A donor in a prolate valley and a magnetic field

The masses along x, y and z are 1, 1 and 10. In effective atomic units H = ½(p_x + A_x)² + ½(p_y + A_y)² + 0.05p_z² − 1/r, with A = 1.5(−y, x, 0) for a field B = 3. Enclose E, the lowest level with L_z = m = −1 and odd parity under z → −z, in the 3D continuum.

Bounds are rounded outwards (lower ones down, upper ones up), and each ε up to which W ≥ 0 is proved is rounded down. Gaps and percentages come from the printed numbers.

Without the attraction the spectrum starts at E₀ = 1.5, the lowest Landau level.

Lowering every inverse mass to 0.1 and dropping the harmonic term leaves a Coulomb level with n = 3, so E ≥ −1/(2·0.1·3²) − 1.5 ≥ −2.0556. The kinetic energy contains 0.05(p_x² + p_y² + p_z²) and 0.45(p_x² + p_y²). Each can take part of the charge, as a Coulomb problem in 3 and 2 dimensions with n ≥ 3 and 3/2. Shares in the ratio 0.9 : 2.025 give E ≥ −1/5.85 − 1.5 ≥ −1.6710. From above, the trial function r² e^(−λr) with nℓ = 3d has ⟨H⟩ = (43/140)λ² − (1/3)λ − 1.5 + 9/λ², and λ = 2.5 gives E ≤ 1.0264.

To prove E ≥ ε, show that H − ε has no negative eigenvalue. For a share t of the kinetic energy, write H − ε = [t(p² + λ²)/2 − 1/r] + W. The bracket is diagonal in the Sturmians, which are Coulomb functions with the common exponent λ and ⟨1/r⟩ = 1. Its entries are tλn − 1, with n = radial nodes + ℓ + 1, so only the first few are negative. W is a sum of squares ‖Xψ‖². Projecting each Xψ on a few Sturmians can only lower it, and leaves a finite matrix (Bazley–Fox).

Take t = 0.1, λ = 2.75 and ε = 0.8218, so that W = 0.45|p_x − ip_y − 1.5i(x − iy)|² + 0.1125(x² + y²) + 0.000075 in this sector, where |X|² means X†X. Drop the last term, which is positive. Let c₁ to c₈ be ψ's coefficients on (nℓ) = 3d, 4d, 5d, 5g, 6d, 6g, 7d, 7g. The bracket is nonnegative on all others, and on these it gives
  −0.175c₁² + 0.1c₂² + 0.375c₃² + 0.375c₄² + 0.65c₅² + 0.65c₆² + 0.925c₇² + 0.925c₈².
Projected on n ≤ 5, the term in |p_x − ip_y − 1.5i(x − iy)|² adds
  0.2855(c₁ + 1.559c₂ + 2.229c₃ + 1.050c₄ − 2.698c₅ + 2.570c₆ + 0.4596c₇ − 0.5680c₈)²
  + 1.084(c₂ − 1.844c₃ + 1.305c₄ + 1.021c₅ − 1.076c₆ − 0.1462c₇ + 0.1807c₈)².
The term in x² + y² adds
  0.1298(c₁ − (√6/2)c₂ + (√21/7)c₃ − (5√14/28)c₄ − (√14/28)c₅ + (√35/28)c₆)²
  + 0.1947(c₂ − (3√14/7)c₃ + (5√21/63)c₄ + (3√21/14)c₅ − 0.7476c₆ − (√21/21)c₇ + 0.2697c₈)²
  + 0.08439(c₃ − (31√6/52)c₅ + (3√6/13)c₇)²
  + 0.09767(c₄ − (7√10/26)c₆ + (2√55/65)c₈)²
  + 0.01966(c₅ − (2/3)c₇)²
  + 0.06294(c₆ − (√22/11)c₈)².
The sum has the diagonal 0.240, 2.27, 6.12, 2.72, 4.25, 4.04, 1.05, 1.08. Eliminating c₈ down to c₁ gives the pivots 1.08, 1.04, 3.36, 1.47, 2.51, 0.972, 0.568, 0.018. With no negative pivots, E ≥ 0.8218.

Now every square is projected on n ≤ N + 1. The upper bound is Rayleigh–Ritz's on n ≤ N, with its own λ, and both are checked in interval arithmetic.
N | functions | λ | t | lower | upper | gap/binding | seconds, given λ
3 | 1 | 3.5 | 0.073 | 0.826 | 1.03 | 0.31 | 0.1
4 | 2 | 3.5 | 0.072 | 0.8417 | 0.909 | 0.10 | 0.1
5 | 4 | 4.5 | 0.049 | 0.8503 | 0.867 | 0.026 | 0.09
7 | 9 | 5 | 0.041 | 0.85132 | 0.8525 | 0.0018 | 0.1
9 | 16 | 6 | 0.03 | 0.851451 | 0.851555 | 1.6e-4 | 0.09
12 | 30 | 6 | 0.03 | 0.8514640 | 0.8514701 | 9.4e-6 | 0.1
16 | 56 | 8 | 0.018 | 0.85146494 | 0.85146506 | 1.9e-7 | 0.1
The binding energy obeys 0.64853494 ≤ E₀ − E ≤ 0.64853506, and relative gaps use its lower end. The earlier lower bounds fall short of the best upper one by 448% (heaviest mass), 389% (split charge) and 4.6% (the worked projection).

At N = 9 and ε = 0.851451, W = 0.485|p_x − ip_y − 1.5i(x − iy)|² + 0.03375(x² + y²) + 0.035p_z² + 0.018549. Without the term in |p_x − ip_y − 1.5i(x − iy)|², the bound is 0.38; without x² + y², the bound is 0.809; without p_z², the bound is 0.68.

Keeping only the lowest angular momenta (up to max ℓ + 1 in the projections), at N = 9 and the same λ, with t searched afresh:
max ℓ | its weight in ψ at N = 16 (uncertified) | lower | upper
2 | 0.9872 | 0.835 | 0.8603
4 | 0.0115 | 0.85064 | 0.8539
6 | 0.0013 | 0.851398 | 0.85175

At N = 9 and λ = 6, a small t leaves more Sturmians with tλn < 1, and a large t makes W ≥ 0 fail sooner:
t | 1/(tλ) | W ≥ 0 is proved up to ε = | lower
0.003 | 55.6 | 1.4370 | none found
0.007 | 23.8 | 1.3530 | none found
0.02 | 8.33 | 1.0800 | 0.851447
0.03 | 5.56 | 0.8700 | 0.851451
0.059 | 2.82 | 0.2610 | 0.260

The best Ritz function's moments (uncertified), with the first trial's in brackets, are ⟨1/r⟩ ≈ 0.818 (0.833), ⟨x² + y²⟩ ≈ 1.23 (1.28), ⟨z²⟩ ≈ 0.749 (0.960), ⟨p_x² + p_y²⟩ ≈ 3.27 (3.57) and ⟨p_z²⟩ ≈ 3.12 (2.68).

Other levels, bounded the same way:
sector | level | lower | upper | level − E ≥ | ≤
m = 0, even in z | 1 | −0.32780 | −0.32768 | −1.17927 | −1.17914
m = 0, odd in z | 1 | 0.53887 | 0.53888 | −0.31260 | −0.31258
m = −1, even in z | 1 | 0.55514 | 0.55516 | −0.29633 | −0.29630

The sector's lowest level of H + gp_z² is concave in g, and its slope is the mean ⟨p_z²⟩. So the chords between lower bounds at ±g and E ≤ 0.85146506 enclose that mean.
g | lower at g | lower at −g | mean ≥ | ≤
0.01 | 0.88026571 | 0.81729520 | 2.88 | 3.42
0.002 | 0.85759677 | 0.84512154 | 3.06 | 3.18
0.0002 | 0.85208740 | 0.85084036 | 3.111 | 3.124